Testing whether energies add for an oscillator with a non-polynomial term in three dimensions

(a) A particle in three dimensions has H = −∇² + V with V = r² − 4/√(1 + r²) (ħ²/2m = 1). E₀ is its lowest energy with angular momentum ℓ = 1. Writing ψ = rYf(r), with Y a spherical harmonic, makes f a radial function in 5 dimensions, with ∇²f = f″ + 4f′/r and weight r⁴. Put y = 1/√(1 + r²) ∈ (0, 1], so that y′ = −ry³, r² = 1/y² − 1 and V = 1/y² − 1 − 4y. Let e₁ and e₂ be the corresponding energies with V replaced by V₁ = −4y and by V₂ = 1/y² − 1. Prove or refute the claim E₀ ≥ e₁ + e₂.
(b) As in (a), with V = 9r² − 4/√(1 + r²) (which becomes 9/y² − 9 − 4y), V₁ = 9/y² and V₂ = −9 − 4y.

Bounds are rounded outwards (lower ones down, upper ones up). Percentages and bounds on e₁ + e₂ come from the rounded numbers as printed.

(a) Adding the two Hamiltonians counts the kinetic energy twice, so the claim is not automatic. For real W(r), integrating ‖f′ + Wf‖² by parts gives H = A†A + U, with A = d/dr + W and U = V + div W − W², where div W = W′ + 4W/r. As A†A ≥ 0, H ≥ inf U, and a number lies under U if the difference can be written with no negative term.

For V₁. With W = ary, U = −a² + (4a − 4)y + a²y² + ay³, and inf U is largest near a = 0.812. For W = 4ry/5,
  div W = 16y/5 + 4y³/5 and W² = 16/25 − 16y²/25
  U = −16/25 − 4y/5 + 16y²/25 + 4y³/5
  U + 41/50 = 9/50 − 4y/5 + 16y²/25 + 4y³/5 = (4/5)y(y − 2/5)² + (32/25)(y − 3/8)² + 4y/125 ≥ 0
so e₁ ≥ −41/50 = −0.82.

For V₂. With W = ar, U = (1 − a²)/y² + a² + 5a − 1, and inf U is largest near a = 1.00. For W = r,
  div W = 5 and W² = 1/y² − 1
  U = 5
so e₂ ≥ 5.

For V. Take f = φ = y^(9/2), so that f′/φ = −9ry²/2. Averaging over the normalized φ², ⟨yⁿ⁺²⟩/⟨yⁿ⟩ = (n + 4)/(n + 9) and ⟨y⟩ = 105π/512 (a ratio of beta functions), so ⟨1/y²⟩ = 7/2, ⟨y⟩ = 105π/512, ⟨y²⟩ = 4/9 and ⟨y⁴⟩ = 8/33. Then
  kinetic = ⟨81y²/4 − 81y⁴/4⟩ = 9 − 54/11 = 45/11
  potential = ⟨1/y² − 1 − 4y⟩ = 7/2 − 1 − 105π/128 = 5/2 − 105π/128
and E₀ ≤ 45/11 + 5/2 − 105π/128 < 4.02.

So E₀ ≤ 4.02 < 4.18 ≤ e₁ + e₂, and the claim is false. Numerically (uncertified) e₁ ≈ −0.780, e₂ ≈ 5.000 and E₀ ≈ 2.652, so the sum is off by 24% of the height above the bottom of the well (6.65).

(b) For V₁. With W = ar, U = (9 − a²)/y² + a² + 5a, and inf U is largest near a = 3.00. For W = 3r,
  div W = 15 and W² = 9/y² − 9
  U = 24
so e₁ ≥ 24.

For V₂. With W = ary, U = −a² − 9 + (4a − 4)y + a²y² + ay³, and inf U is largest near a = 0.812. For W = 4ry/5,
  div W = 16y/5 + 4y³/5 and W² = 16/25 − 16y²/25
  U = −241/25 − 4y/5 + 16y²/25 + 4y³/5
  U + 491/50 = 9/50 − 4y/5 + 16y²/25 + 4y³/5 = (4/5)y(y − 2/5)² + (32/25)(y − 3/8)² + 4y/125 ≥ 0
so e₂ ≥ −491/50 = −9.82.

For V. Take f = φ = y^(13/2), so that f′/φ = −13ry²/2. Averaging over the normalized φ², ⟨yⁿ⁺²⟩/⟨yⁿ⟩ = (n + 8)/(n + 13) and ⟨y⟩ = 8085π/32768 (a ratio of beta functions), so ⟨1/y²⟩ = 11/6, ⟨y⟩ = 8085π/32768, ⟨y²⟩ = 8/13 and ⟨y⁴⟩ = 16/39. Then
  kinetic = ⟨169y²/4 − 169y⁴/4⟩ = 26 − 52/3 = 26/3
  potential = ⟨9/y² − 9 − 4y⟩ = 33/2 − 9 − 8085π/8192 = 15/2 − 8085π/8192
and E₀ ≤ 26/3 + 15/2 − 8085π/8192 < 13.07.

So E₀ ≤ 13.07 < 14.18 ≤ e₁ + e₂, and the claim is false. Numerically (uncertified) e₁ ≈ 24.000, e₂ ≈ −9.780 and E₀ ≈ 11.952, so the sum is off by 14% of the height above the bottom of the well (16.0).